Moment hierarchy for the spin-1/2 Heisenberg model on the simplex-decorated square lattice, J = (1, −0.6, 0.6)

Spins 1/2 sit on the infinite square lattice with every site replaced by a fully connected group of sites, one for each of its bonds. Its 2D cell has four sites (A1 to A4), and A2(0,−1) is A2 shifted by (0,−1) cells. Each cell's eight bonds form three symmetry classes:
class 1, J₁ = 1: A1–A3, A1–A4, A2–A3, A2–A4 (making squares)
class 2, J₂ = −0.6: A1–A2, A3–A4 (making dimers)
class 3, J₃ = 0.6: A1–A2(0,−1), A3–A4(1,0) (making dimers)
H = Σ J Sᵢ·Sⱼ counts each bond once, with ħ = 1. Bound the ground-state energy per site, e.

Bounds and proved ranges are rounded outwards (lower ends down, upper ends up), and a tiny safety margin can shift even round values. Gaps and percentages come from the printed numbers.

Let c₁, c₂, c₃ be the means of ⟨S·S⟩ over each class. Then e = c₁ − 0.3 c₂ + 0.3 c₃. Squares give a first bound. Their four-spin terms cancel by S×S = iS, and an unbonded pair is given its extreme S·S.
Let S be A1's spin, and L₁ the sum over A3, A4, L₂ the spin of A2 and L₃ the spin of A2(0,−1). For U = −2.3 S − 0.5 L₁ + 0.1 L₂ − 0.3 L₃ + iS×(L₁ − 0.1 L₂ + 0.5 L₃) and V = 1.1 + S·(L₁ − 0.1 L₂ + 0.5 L₃),
  0 ≤ U†·U + V² = 5.1775 + 7.1 S·L₁ − 1.17 S·L₂ + 4.23 S·L₃ + L₁² − 0.25 L₁·L₂ + 1.05 L₁·L₃ + 0.0175 L₂² − 0.135 L₂·L₃ + 0.2775 L₃².
On average S·L₁ = 2c₁, S·L₂ = c₂, S·L₃ = c₃, L₁² = 1.5 + 2c₂, L₁·L₂ = 2c₁, L₁·L₃ ≤ 0.5, L₂² = 0.75, L₂·L₃ ≥ −0.75 and L₃² = 0.75, so 13.7 c₁ + 0.83 c₂ + 4.23 c₃ ≥ −7.525.
Multiplying by 0.07299 gives e ≥ −0.54925 + R, with the remainder R = 0.00004 c₁ − 0.36059 c₂ − 0.00875 c₃ (rounded away from zero). Since c₁ ≥ −3/4, c₂ ≤ 1/4 and c₃ ≤ 1/4, R ≥ −0.09237. So e ≥ −0.6417.

Any state bounds e from above. These repeat a unit along the given cell vectors, perhaps with commuting or disjoint gates on top, so that interval arithmetic can evaluate them on the infinite lattice.
optimized unit | repeated by | e ≤
eight unentangled spins | (1,1) (1,−1) | −0.4 + 10⁻⁶
eight spins with 16 commuting gates exp(−iθSᶻSᶻ), one a bond, in local axes | (1,1) (1,−1) | −0.5326
one 16-site cluster | (2,0) (0,2) | −0.5819
one 16-site cluster joined by four 4-site gates | (2,0) (1,−2) | −0.5844

The matrix ⟨P†Q⟩ over any list of operators is positive semidefinite in every state. A ground state averaged over symmetries keeps its energy, so entries can be equated under translations and 8 point operations, and many vanish or coincide by spin symmetries and time reversal. Optimizing over the remaining entries, or moments, is a semidefinite program, whose dual certificate is verified in interval arithmetic. The list is centred on A1, with 1 included, and reach is the sum of an operator's sites' distances from the centre, in bonds. For example, with A1, A3, A2 as sites 0 to 2, the matrix's real part, summed over components, includes
P \ Q | S₀ | S₁ | S₂ | iS₀×S₁ | iS₀×S₂
S₀ | 3/4 | c₁ | c₂ | −c₁ | −c₂
S₁ | c₁ | 3/4 | c₁ | c₁ | 0
S₂ | c₂ | c₁ | 3/4 | 0 | c₂
iS₀×S₁ | −c₁ | c₁ | 0 | 3/8 − (1/2)c₁ | (1/2)c₁
iS₀×S₂ | −c₂ | 0 | c₂ | (1/2)c₁ | 3/8 − (1/2)c₂

rung | operators added (how many) | moments | e ≥ | relative gap to −0.5844 | uncertified c₁, c₂, c₃ | seconds
1 | Sᵢ to reach 1 (5) | 5 | −1.2001 | 105% | −0.75, 0.75, −0.75 | <0.1
2 | Sᵢ to reach 6 (83) | 110 | −1.2001 | 105% | −0.75, 0.75, −0.75 | <0.1
3 | Sᵢ·Sⱼ on bonds to reach 6 (37) | 185 | −0.6802 | 16% | −0.46, 0.25, −0.49 | 0.1
4 | Sᵢ×Sⱼ on bonds to reach 7 (55) | 425 | −0.6010 | 2.8% | −0.47, 0.24, −0.19 | 0.5
5 | rank-2 SᵢSⱼ on bonds to reach 6 (37) | 425 | −0.6010 | 2.8% | −0.47, 0.24, −0.19 | 0.5
6 | products of spins two steps apart to reach 3 (45) | 785 | −0.5959 | 2.0% | −0.47, 0.24, −0.17 | 1
7 | three-spin products to reach 3 (52) | 1334 | −0.5919 | 1.3% | −0.48, 0.25, −0.14 | 3
8 | Sᵢ to reach 7 (111); Sᵢ·Sⱼ on bonds to reach 8 (66); Sᵢ×Sⱼ on bonds to reach 10 (103); rank-2 SᵢSⱼ on bonds to reach 8 (66); products of spins two steps apart to reach 6 (159); three-spin products to reach 6 (140) | 4436 | −0.5911 | 1.1% | −0.48, 0.25, −0.13 | 39
Rank 2 is the symmetric traceless part of the tensor product, and pairs two steps apart get all three products. Three-spin products live on connected triples, as Sᵢ(Sⱼ·Sₖ) and Sᵢ·(Sⱼ×Sₖ). The levels of a three-arm star require 2c₁ + c₃ ≥ −1.25, but rungs 1, 2 and 3 have −2.25, −2.25 and −1.41. Rung 4 has −1.13.

Starting from rung 7's −0.5919, each group of operators is either dropped or extended by one shell, and the extensions' gains were used to choose rung 8:
operators | e ≥ if dropped | next reach (how many) | moments | e ≥ if extended
Sᵢ | −0.5945 | 7 (111) | 1566 | −0.5919
Sᵢ·Sⱼ on bonds | −0.5920 | 7 (55) | 1424 | −0.5919
Sᵢ×Sⱼ on bonds | −0.5966 | 8 (66) | 1416 | −0.5919
rank-2 SᵢSⱼ on bonds | −0.5919 | 7 (55) | 1424 | −0.5919
products of spins two steps apart | −0.5926 | 4 (81) | 1566 | −0.5918
three-spin products | −0.5959 | 4 (76) | 1526 | −0.5918
Dropping Sᵢ×Sⱼ on bonds costs most, 0.0047 or 63% of that rung's gap. Adding Sᵢ·Sⱼ on bonds gained 0.5199 at first, but only 0.0001 of that is lost by dropping them now.

Rung 8 raises the −0.6417 worked out above to −0.5911, with a separate certificate that isn't printed. So −0.5911 ≤ e ≤ −0.5844, which is 0.1844 to 0.1911 below the unentangled state's −0.4. Quantum Monte Carlo on 1024 sites at temperature 1/40 gives an uncertified −0.5893 ± 0.0001, 27% of the way from the lower bound to the upper. Minimizing and maximizing a mean under rung 7 and e ≤ −0.5844 bounds it too.
symmetry-averaged mean | rung 8, uncertified | best trial state | proved range
c₁ | −0.477 | −0.491 | −0.498 to −0.435
c₂ | 0.245 | 0.247 | ≥ 0.229
c₃ | −0.133 | −0.066 | −0.260 to −0.040
S·S on A1–A3(−1,0) (2 steps) | 0.090 | not run | 0.026 to 0.162
S·S on A1–A1(0,1) (2 steps) | −0.078 | not run | −0.171 to −0.005
S·S on A1–A1(1,0) (3 steps) | −0.077 | not run | −0.169 to −0.004
S·S on A1–A3(−1,−1) (3 steps) | −0.054 | not run | not run
S·S on A1–A2(1,−1) (4 steps) | 0.051 | not run | not run

At other values of the spin S, rung 7 and a state with commuting gates, its repeating unit and angles chosen afresh for each row, give these bounds, beside the rung's uncertified means, all divided by S²:
S | e/S² ≥ | e/S² ≤ | relative gap | c₁ | c₂ | c₃ | S·S on A1–A3(−1,0)
1 | −1.9428 | −1.8414 | 5.5% | −1.38 | 0.98 | −0.90 | 0.71
3/2 | −1.8181 | −1.7562 | 3.5% | −1.24 | 0.98 | −0.95 | 0.81
2 | −1.7597 | −1.7154 | 2.6% | −1.17 | 0.99 | −0.97 | 0.86
5/2 | −1.7260 | −1.6915 | 2.0% | −1.13 | 0.99 | −0.98 | 0.89
3 | −1.7040 | −1.6758 | 1.7% | −1.11 | 0.99 | −0.98 | 0.91